Four strictly correlated electrons in a harmonic wire

On a continuous line, ρ is the density of oscillator levels of unit length, occupied by 2 in n = 0 and 2 in n = 1. Pairs at distance d repel with w = 1/d. V is the least mean repulsion of any plan, a joint distribution of the four positions with density ρ.

Bounds on the repulsion are rounded outwards (lower ones down, upper ones up), but the terms of a sum to the nearest. Gaps come from the printed numbers.

Let N(x) be the mean number to the left of x. For falling, convex w, Seidl's plan is optimal (Colombo, De Pascale and Di Marino): draw t uniformly from (0, 1), and put the electrons where N(x) = t, t + 1, t + 2 and t + 3. It keeps the count in every interval as steady as whole numbers allow. Here the electrons' territories meet at x = −0.79, 0.00 and 0.79.

To bound its energy, cut t into K equal slices. Since w is convex, a pair's mean repulsion in a slice is at least w at its mean distance (Jensen), and at most the chord of w there, drawn across all distances that the positions' ranges allow (w at the least, if they are unbounded). For K = 5, with the chords from unrounded positions:
t | ranges of the positions | mean positions | repulsion ≥ | ≤
0 to 0.2 | −∞ to −1.58, −0.79 to −0.65, 0.00 to 0.18, 0.79 to 0.94 | −1.875, −0.721, 0.088, 0.869 | 0.867 + 0.509 + 0.364 + 1.236 + 0.629 + 1.280 ≥ 4.88 | 5.60
0.2 to 0.4 | −1.58 to −1.30, −0.65 to −0.50, 0.18 to 0.34, 0.94 to 1.11 | −1.429, −0.574, 0.260, 1.025 | 1.170 + 0.592 + 0.407 + 1.199 + 0.625 + 1.307 ≥ 5.30 | 5.51
0.4 to 0.6 | −1.30 to −1.11, −0.50 to −0.34, 0.34 to 0.50, 1.11 to 1.30 | −1.202, −0.421, 0.421, 1.202 | 1.280 + 0.616 + 0.416 + 1.188 + 0.616 + 1.280 ≥ 5.39 | 5.60
0.6 to 0.8 | −1.11 to −0.94, −0.34 to −0.18, 0.50 to 0.65, 1.30 to 1.58 | −1.025, −0.260, 0.574, 1.429 | 1.307 + 0.625 + 0.407 + 1.199 + 0.592 + 1.170 ≥ 5.30 | 5.51
0.8 to 1 | −0.94 to −0.79, −0.18 to 0.00, 0.65 to 0.79, 1.58 to ∞ | −0.869, −0.088, 0.721, 1.875 | 1.280 + 0.629 + 0.364 + 1.236 + 0.509 + 0.867 ≥ 4.88 | 5.60

Averaging over the slices, with the last upper bound standing for V in gap/V:
K | V ≥ | V ≤ | gap/V | time
1 | 5.09 | no bound | – | <0.01 s
2 | 5.12 | 7.84 | 53% | 0.01 s
5 | 5.150 | 5.564 | 8.0% | 0.02 s
20 | 5.167 | 5.204 | 0.72% | 0.07 s
100 | 5.1694 | 5.1726 | 0.062% | 0.3 s
500 | 5.16964 | 5.17001 | 0.0072% | 2 s

The dual certificate is the Kantorovich potential u, whose slope at x is the leftward force from the other electrons when one is at x. With u(−∞) = 0, uncertified and from unrounded positions:
x | ρ | N(x) | the others | u′ | u
−2 | 0.19 | 0.051 | −0.8, 0.0, 0.8 | 1.01 | 1.68
−1.5 | 0.65 | 0.246 | −0.6, 0.2, 1.0 | 1.78 | 2.36
−1 | 1.2 | 0.730 | −0.2, 0.6, 1.5 | 2.27 | 3.42
−0.5 | 1.3 | 1.398 | −1.3, 0.3, 1.1 | 0.26 | 4.10
0.5 | 1.3 | 2.602 | −1.1, −0.3, 1.3 | −0.26 | 4.10
1 | 1.2 | 3.270 | −1.5, −0.6, 0.2 | −2.27 | 3.42
1.5 | 0.65 | 3.754 | −1.0, −0.2, 0.6 | −1.78 | 2.36
2 | 0.19 | 3.949 | −0.8, 0.0, 0.8 | −1.01 | 1.68